Casimir bounds for Cr₈Ni₄ as a trivalent cage of 2 triangles, 2 quadrilaterals, 2 pentagons and 2 hexagons

Sites 1…6, 9, 12 are Cr³⁺ (s = 3/2); sites 7, 8, 10, 11 are Ni²⁺ (s = 1). H = Σ J Sᵢ·Sⱼ over 18 bonds (model values, cm⁻¹):
J = 12 on 1–8, 2–10, 5–11, 6–7, 7–12, 8–9, 9–10, 11–12
J = 8 on 1–2, 1–3, 2–3, 3–4, 4–5, 4–6, 5–6, 7–8, 9–12, 10–11
Bound E₀, the lowest of its 5,308,416 energies, by splitting H into solvable pieces.

Bounds, including those in the coupled state's steps, are rounded outwards (lower ones down, upper ones up). Gaps, the slack and its shares come from the printed numbers.

If H is a sum of pieces, E₀ is at least the sum of their lowest eigenvalues. S(A) sums the spins on the sites A, so S(A)² = Σ s(s+1) + 2Σ Sᵢ·Sⱼ. Two such spins of sizes a and b, coupled to c (written a ⊗ b → c), have S(A)·S(B) = [c(c+1) − a(a+1) − b(b+1)]/2. Images are under the 4 symmetries generated by (1 6)(2 5)(3 4)(7 8)(9 12)(10 11) and (1 5)(2 6)(3 4)(7 10)(8 11)(9 12).

Minimizing each bond, E₀ ≥ −8×8×(3/2)×(3/2 + 1) − 8×12×1×(3/2 + 1) − 2×8×1×(1 + 1) = −512. That would need S₃·S(1,2,4) = −3×3.75 = −11.25, below its minimum −8.25.

A star is a site with some of its neighbours. A linear program shares the couplings among stars:
  4 S₁·S(2,3,8) ≥ −4×(3/2)×(4 + 1) = −30; likewise S₂·S(1,3,10), S₅·S(4,6,11) and S₆·S(4,5,7)
  4 S₃·S(1,2,4) ≥ −4×(3/2)×(9/2 + 1) = −33; likewise S₄·S(3,5,6)
  4 S₇·S(6,8,12) ≥ −4×1×(4 + 1) = −20; likewise S₈·S(1,7,9), S₁₀·S(2,9,11) and S₁₁·S(5,10,12)
  4 S₉·S(8,10,12) ≥ −4×(3/2)×(7/2 + 1) = −27; likewise S₁₂·S(7,9,11)
  4 S₇·S(6,12) ≥ −4×1×(3 + 1) = −16; likewise S₈·S(1,9), S₁₀·S(2,9) and S₁₁·S(5,12)
Pairs in several pieces get their full J: 2×4 = 8 on 1–2, 1–3, 3–4, 7–8, 9–12; 3×4 = 12 on 1–8, 7–12 (and pairs equivalent by symmetry). So E₀ ≥ −4×30 − 2×33 − 4×20 − 2×27 − 4×16 = −384. No weights do better: ⟨Sᵢ·Sⱼ⟩ = −2.75 on 1–2, 5–6; −2.25 on 1–3, 2–3, 4–5, 4–6; −2.5 on 1–8, 2–10, 5–11, 6–7; −3.75 on 3–4, 9–12; −1 on 7–8, 10–11; −1.5 on 7–12, 8–9, 9–10, 11–12 obeys all such inequalities at this energy. But it makes S(1,2,3)² = 11.25 + 2×(−2.75 − 2×2.25) = −3.25, below its minimum 0.75.

Adding triangles:
  4 S₇·S(6,8,12) ≥ −4×1×(4 + 1) = −20; likewise S₈·S(1,7,9), S₁₀·S(2,9,11) and S₁₁·S(5,10,12)
  4 S(1,2,3)² ≥ 4×(1/2)×(3/2) = 3; likewise S(4,5,6)²
  8 S₇·S(6,12) ≥ −8×1×(3 + 1) = −32; likewise S₈·S(1,9), S₁₀·S(2,9) and S₁₁·S(5,12)
  8 S₃·S₄ ≥ −8×(3/2)×(3/2 + 1) = −30
  8 S₉·S₁₂ ≥ −8×(3/2)×(3/2 + 1) = −30
Pairs in several pieces get their full J: 8 + 4 = 12 on 1–8, 7–12; 2×4 = 8 on 7–8 (and pairs equivalent by symmetry). Subtract the squares' s(s+1) terms, 24×3.75 = 90. So E₀ ≥ −4×20 + 2×3 − 4×32 − 30 − 30 − 90 = −352. Bicliques such as S(7,9)·S(8,12) gain nothing.

Any state's mean energy bounds E₀ from above. A collinear state with 3, 5, 6, 8, 10, 12 down frustrates 1–2, 5–6 and gives −14×18 − 2×8 + 2×18 = −232. In a coupled state Sᵢ acts as gᵢS(A) (projection theorem), with g = 1 at first. Joining A to B adds the energy K times the product S(A)·S(B), where K = Σ J gᵢgⱼ over the bonds between them:
  Align S(1,7,9) to 4: g = 1/4 for s = 1 and 3/8 for s = 3/2.
  Align S(3,5,6) to 9/2: g = 1/3, inner bonds 8×2.25 = 18.
  S(3,5,6) with S₄, 9/2 ⊗ 3/2 → 3: product (12 − 24.75 − 3.75)/2 = −8.25, K = 3×8×(1/3) = 8, energy −66; g scales by (24.75 − 8.25)/12 = 11/8 and −3/8.
  S(3,4,5,6) with S₁₀, 3 ⊗ 1 → 4: product (20 − 12 − 2)/2 = 3, K = 0, energy 0; g scales by (12 + 3)/20 = 3/4 and 1/4.
  S₂ with S(3,4,5,6,10), 3/2 ⊗ 4 → 5/2: product (8.75 − 3.75 − 20)/2 = −7.5, K = 8×(11/32) + 12×(1/4) = 5.75, energy −43.125; g scales by (3.75 − 7.5)/8.75 = −3/7 and 10/7.
  S(2…6,10) with S₁₂, 5/2 ⊗ 3/2 → 4: product (20 − 8.75 − 3.75)/2 = 3.75, K = 0, energy 0; g scales by (8.75 + 3.75)/20 = 5/8 and 3/8.
  S(2…6,10,12) with S₁₁, 4 ⊗ 1 → 3: product (12 − 20 − 2)/2 = −5, K = 12×(275/896) + 8×(25/112) + 12×(3/8) = 319/32, energy −1595/32; g scales by (20 − 5)/12 = 5/4 and −1/4.
  S(2…6,10,11,12) with S₈, 3 ⊗ 1 → 4: product (20 − 12 − 2)/2 = 3, K = 0, energy 0; g scales by (12 + 3)/20 = 3/4 and 1/4.
  S(1,7,9) with S(2…6,8,10,11,12), 4 ⊗ 4 → 0: product (0 − 20 − 20)/2 = −20, K > 6.77413, energy < −135.482.
So E₀ ≤ 18 − 66 − 43.125 − 1595/32 − 135.482 < −276.45, with S = 0.

method | certified E₀ | relative gap to −298.81
18 bonds | ≥ −512.00 | 71%
+ 48 stars | ≥ −384.00 | 29%
+ 2 triangles | ≥ −352.00 | 18%
+ 2 bicliques | ≥ −352.00 | 18%
+ mixtures of S(A)², S(B)², S(A)·S(B) on pairs, ≤ 6 connected sites, stars or bicliques (0.2 s) | ≥ −331.34 | 11%
SDP, ⟨O†O⟩ ≥ 0 for O linear in the spins (22 moments, <0.1 s) | ≥ −420.63 | 41%
SDP, O quadratic (621 moments, 0.7 s) | ≥ −304.86 | 2.0%
collinear | ≤ −232.00 | 22%
coupled | ≤ −276.45 | 7.5%
matrix-product state (80 multiplets kept, S = 0, 2 s) | ≤ −298.81 | 0

Uncertified ⟨Sᵢ·Sⱼ⟩, averaged over images, in the matrix-product state (coupled state in brackets): −0.93 (2.07) on 1–2, −1.79 (−2.56) on 1–3, −1.78 (−1.68) on 1–8, −2.74 (−2.75) on 3–4, −0.96 (−1.18) on 7–8, −1.71 (−1.77) on 7–12, −2.72 (−2.64) on 9–12. The last split's slack, −298.81 + 352 = 53.19, divides among its pieces by how far their means in that state (from unrounded correlations) exceed their minima:
piece | mean | minimum | share with images
8 S₇·S(6,12) | −27.94 | −32 | 31%
4 S(1,2,3)² | 9.0 | 3 | 23%
4 S₇·S(6,8,12) | −17.8 | −20 | 17%
8 S₉·S₁₂ | −21.8 | −30 | 15%
8 S₃·S₄ | −22.0 | −30 | 15%
Rounding makes the shares total 101%.